Anticommuting sets for eight Majorana fermions with eight couplings

The γᵢ are Hermitian, with γᵢγⱼ + γⱼγᵢ = 2δᵢⱼ, and act on 16 states, of both fermion parities. A string is a Hermitian product such as iγ₁γ₂, and squares to 1. Enclose the lowest eigenvalue E₀ of
  (a) H = iγ₆γ₈ − 2γ₁γ₂γ₃γ₅ − γ₁γ₂γ₄γ₅ − 4γ₁γ₅γ₆γ₇ − 2γ₂γ₄γ₇γ₈ + 2γ₃γ₄γ₅γ₇ + 3γ₃γ₄γ₇γ₈ + 2γ₅γ₆γ₇γ₈
  (b) H = −iγ₆γ₈ + γ₁γ₂γ₃γ₅ − γ₁γ₂γ₄γ₅ − γ₁γ₅γ₆γ₇ − γ₂γ₄γ₇γ₈ − γ₃γ₄γ₅γ₇ − 2γ₃γ₄γ₇γ₈ − 2γ₅γ₆γ₇γ₈
  (c) H = iγ₆γ₈ − γ₁γ₂γ₃γ₅ − γ₁γ₂γ₄γ₅ + γ₁γ₅γ₆γ₇ + γ₂γ₄γ₇γ₈ − γ₃γ₄γ₅γ₇ + γ₃γ₄γ₇γ₈ − γ₅γ₆γ₇γ₈

Bounds are rounded outwards (lower ones down, upper ones up). Percentages come from the rounded numbers as printed.

(a) Giving each term its own lowest eigenvalue, E₀ ≥ −17. These terms anticommute:
  iγ₆γ₈ with γ₁γ₅γ₆γ₇, γ₂γ₄γ₇γ₈, γ₃γ₄γ₇γ₈
  γ₁γ₂γ₃γ₅ with γ₁γ₂γ₄γ₅, γ₂γ₄γ₇γ₈, γ₃γ₄γ₇γ₈, γ₅γ₆γ₇γ₈
  γ₁γ₂γ₄γ₅ with γ₃γ₄γ₇γ₈, γ₅γ₆γ₇γ₈
  γ₁γ₅γ₆γ₇ with γ₂γ₄γ₇γ₈, γ₃γ₄γ₇γ₈, γ₅γ₆γ₇γ₈
  γ₂γ₄γ₇γ₈ with γ₃γ₄γ₇γ₈
  γ₃γ₄γ₅γ₇ with γ₃γ₄γ₇γ₈
A sum Σ aP of mutually anticommuting strings squares to Σ a², so it is at least −√(Σ a²). Splitting the terms into such groups,
  −2γ₁γ₂γ₃γ₅ − γ₁γ₂γ₄γ₅ + 2γ₅γ₆γ₇γ₈ ≥ −√(4 + 1 + 4) = −3
  −4γ₁γ₅γ₆γ₇ + iγ₆γ₈ − 2γ₂γ₄γ₇γ₈ + 3γ₃γ₄γ₇γ₈ ≥ −√(16 + 1 + 4 + 9) = −√30
  2γ₃γ₄γ₅γ₇ ≥ −2
and E₀ ≥ −5 − √30 ≥ −10.4773.

Putting a = ⟨P⟩ gives Σ⟨P⟩² ≤ 1 on any such set. These inequalities can be added with weights, even where the sets overlap. The weighted sets
  3 × {γ₃γ₄γ₅γ₇, γ₃γ₄γ₇γ₈}
  7 × {iγ₆γ₈, γ₁γ₅γ₆γ₇, γ₂γ₄γ₇γ₈, γ₃γ₄γ₇γ₈}
  4 × {γ₁γ₂γ₃γ₅, γ₁γ₂γ₄γ₅, γ₅γ₆γ₇γ₈}
add up to 7⟨iγ₆γ₈⟩² + 4⟨γ₁γ₂γ₃γ₅⟩² + 4⟨γ₁γ₂γ₄γ₅⟩² + 7⟨γ₁γ₅γ₆γ₇⟩² + 7⟨γ₂γ₄γ₇γ₈⟩² + 3⟨γ₃γ₄γ₅γ₇⟩² + 10⟨γ₃γ₄γ₇γ₈⟩² + 4⟨γ₅γ₆γ₇γ₈⟩² ≤ 14. By Cauchy–Schwarz, with each squared coupling divided by its coefficient in that sum,
  ⟨H⟩² ≤ 14·(1/7 + 4/4 + 1/4 + 16/7 + 4/7 + 4/3 + 9/10 + 4/4) = 3143/30,
so E₀ ≥ −10.2356.

For an upper bound, start from the uniform mixture with γ₁γ₂γ₃γ₅ = γ₁γ₅γ₆γ₇ = 1, γ₃γ₄γ₅γ₇ = −1. With c = cos θ and s = sin θ, U = exp(iθG/2) has U†PU = cP + i·sPG if P anticommutes with G. Apply U in turn for
  G = iγ₁γ₈, c₁ = 4/5, s₁ = 3/5
  G = iγ₅γ₈, c₂ = 12/13, s₂ = −5/13
  G = iγ₃γ₄, c₃ = 24/25, s₃ = 7/25
Only products of the fixed strings have nonzero means in the starting state, so ⟨iγ₆γ₈⟩ = 0, ⟨γ₁γ₂γ₃γ₅⟩ = c₁c₂c₃ = 1152/1625, ⟨γ₁γ₂γ₄γ₅⟩ = c₁c₂s₃ = 336/1625, ⟨γ₁γ₅γ₆γ₇⟩ = c₁c₂ = 48/65, ⟨γ₂γ₄γ₇γ₈⟩ = s₁c₂c₃ = 864/1625, ⟨γ₃γ₄γ₅γ₇⟩ = −c₂ = −12/13, ⟨γ₃γ₄γ₇γ₈⟩ = s₂ = −5/13, ⟨γ₅γ₆γ₇γ₈⟩ = −s₁ = −3/5. This gives ⟨H⟩ = −2·(1152/1625) − 336/1625 − 4·(48/65) − 2·(864/1625) + 2·(−12/13) + 3·(−5/13) + 2·(−3/5) ≤ −9.8418.

Hence −10.2356 ≤ E₀ ≤ −9.8418, a gap of 4.0% of the trial energy's depth below the spectrum's mean (at 0). Numerically (uncertified) E₀ ≈ −10.0790, so the upper bound has 60% of the slack.

(b) Term by term, E₀ ≥ −10. Grouping the terms,
  γ₁γ₂γ₃γ₅ − γ₁γ₂γ₄γ₅ − 2γ₅γ₆γ₇γ₈ ≥ −√(1 + 1 + 4) = −√6
  −γ₁γ₅γ₆γ₇ − iγ₆γ₈ − γ₂γ₄γ₇γ₈ − 2γ₃γ₄γ₇γ₈ ≥ −√(1 + 1 + 1 + 4) = −√7
  −γ₃γ₄γ₅γ₇ ≥ −1
and E₀ ≥ −1 − √6 − √7 ≥ −6.0953.

The weighted sets
  3 × {γ₃γ₄γ₅γ₇, γ₃γ₄γ₇γ₈}
  5 × {iγ₆γ₈, γ₁γ₅γ₆γ₇, γ₂γ₄γ₇γ₈, γ₃γ₄γ₇γ₈}
  6 × {γ₁γ₂γ₃γ₅, γ₁γ₂γ₄γ₅, γ₅γ₆γ₇γ₈}
add up to 5⟨iγ₆γ₈⟩² + 6⟨γ₁γ₂γ₃γ₅⟩² + 6⟨γ₁γ₂γ₄γ₅⟩² + 5⟨γ₁γ₅γ₆γ₇⟩² + 5⟨γ₂γ₄γ₇γ₈⟩² + 3⟨γ₃γ₄γ₅γ₇⟩² + 8⟨γ₃γ₄γ₇γ₈⟩² + 6⟨γ₅γ₆γ₇γ₈⟩² ≤ 14. By Cauchy–Schwarz,
  ⟨H⟩² ≤ 14·(1/5 + 1/6 + 1/6 + 1/5 + 1/5 + 1/3 + 4/8 + 4/6) = 511/15,
so E₀ ≥ −5.8367.

For an upper bound, start from the uniform mixture with iγ₃γ₄ = −1, iγ₅γ₇ = iγ₆γ₈ = 1. Apply U in turn for
  G = iγ₅γ₈, c₁ = 21/29, s₁ = −20/29
  G = γ₂γ₄γ₆γ₇, c₂ = 21/29, s₂ = 20/29
  G = iγ₁γ₂γ₄γ₆γ₇γ₈, c₃ = 24/25, s₃ = −7/25
Then ⟨iγ₆γ₈⟩ = c₁c₂ = 441/841, ⟨γ₁γ₂γ₃γ₅⟩ = ⟨γ₁γ₅γ₆γ₇⟩ = 0, ⟨γ₁γ₂γ₄γ₅⟩ = −s₃ = 7/25, ⟨γ₂γ₄γ₇γ₈⟩ = c₁s₂ = 420/841, ⟨γ₃γ₄γ₅γ₇⟩ = c₁ = 21/29, ⟨γ₃γ₄γ₇γ₈⟩ = −s₁c₃ = 96/145, ⟨γ₅γ₆γ₇γ₈⟩ = c₃ = 24/25. This gives ⟨H⟩ = −441/841 − 7/25 − 420/841 − 21/29 − 2·(96/145) − 2·(24/25) ≤ −5.2720.

Hence −5.8367 ≤ E₀ ≤ −5.2720, a gap of 11% of the trial energy's depth below the spectrum's mean (at 0). Numerically E₀ ≈ −5.5095, so the lower bound has 58% of the slack.

(c) Term by term, E₀ ≥ −8. Grouping the terms,
  −γ₁γ₂γ₃γ₅ − γ₁γ₂γ₄γ₅ − γ₅γ₆γ₇γ₈ ≥ −√(1 + 1 + 1) = −√3
  γ₁γ₅γ₆γ₇ + iγ₆γ₈ + γ₂γ₄γ₇γ₈ + γ₃γ₄γ₇γ₈ ≥ −√(1 + 1 + 1 + 1) = −2
  −γ₃γ₄γ₅γ₇ ≥ −1
and E₀ ≥ −3 − √3 ≥ −4.7321.

The weighted sets
  3 × {γ₃γ₄γ₅γ₇, γ₃γ₄γ₇γ₈}
  5 × {iγ₆γ₈, γ₁γ₅γ₆γ₇, γ₂γ₄γ₇γ₈, γ₃γ₄γ₇γ₈}
  5 × {γ₁γ₂γ₃γ₅, γ₁γ₂γ₄γ₅, γ₅γ₆γ₇γ₈}
add up to 5⟨iγ₆γ₈⟩² + 5⟨γ₁γ₂γ₃γ₅⟩² + 5⟨γ₁γ₂γ₄γ₅⟩² + 5⟨γ₁γ₅γ₆γ₇⟩² + 5⟨γ₂γ₄γ₇γ₈⟩² + 3⟨γ₃γ₄γ₅γ₇⟩² + 8⟨γ₃γ₄γ₇γ₈⟩² + 5⟨γ₅γ₆γ₇γ₈⟩² ≤ 13. By Cauchy–Schwarz,
  ⟨H⟩² ≤ 13·(1/5 + 1/5 + 1/5 + 1/5 + 1/5 + 1/3 + 1/8 + 1/5) = 2587/120,
so E₀ ≥ −4.6431.

For an upper bound, start from the uniform mixture with γ₁γ₂γ₃γ₅ = γ₃γ₄γ₅γ₇ = 1, iγ₆γ₈ = −1. Apply U in turn for
  G = iγ₃γ₄, c₁ = 21/29, s₁ = 20/29
  G = γ₁γ₅γ₇γ₈, c₂ = 21/29, s₂ = −20/29
  G = iγ₁γ₂γ₃γ₆γ₇γ₈, c₃ = 21/29, s₃ = 20/29
  G = iγ₅γ₈, c₄ = 24/25, s₄ = 7/25
Then ⟨iγ₆γ₈⟩ = −c₂c₄ = −504/725, ⟨γ₁γ₂γ₃γ₅⟩ = c₁c₃c₄ = 10584/21025, ⟨γ₁γ₂γ₄γ₅⟩ = s₁c₄ = 96/145, ⟨γ₁γ₅γ₆γ₇⟩ = s₂c₃c₄ = −2016/4205, ⟨γ₂γ₄γ₇γ₈⟩ = s₂s₃c₄ = −384/841, ⟨γ₃γ₄γ₅γ₇⟩ = c₄ = 24/25, ⟨γ₃γ₄γ₇γ₈⟩ = −s₄ = −7/25, ⟨γ₅γ₆γ₇γ₈⟩ = c₁s₃ = 420/841. This gives ⟨H⟩ = −504/725 − 10584/21025 − 96/145 − 2016/4205 − 384/841 − 24/25 − 7/25 − 420/841 ≤ −4.5360.

Hence −4.6431 ≤ E₀ ≤ −4.5360, a gap of 2.4% of the trial energy's depth below the spectrum's mean (at 0). Numerically E₀ ≈ −4.6017, so the upper bound has 61% of the slack.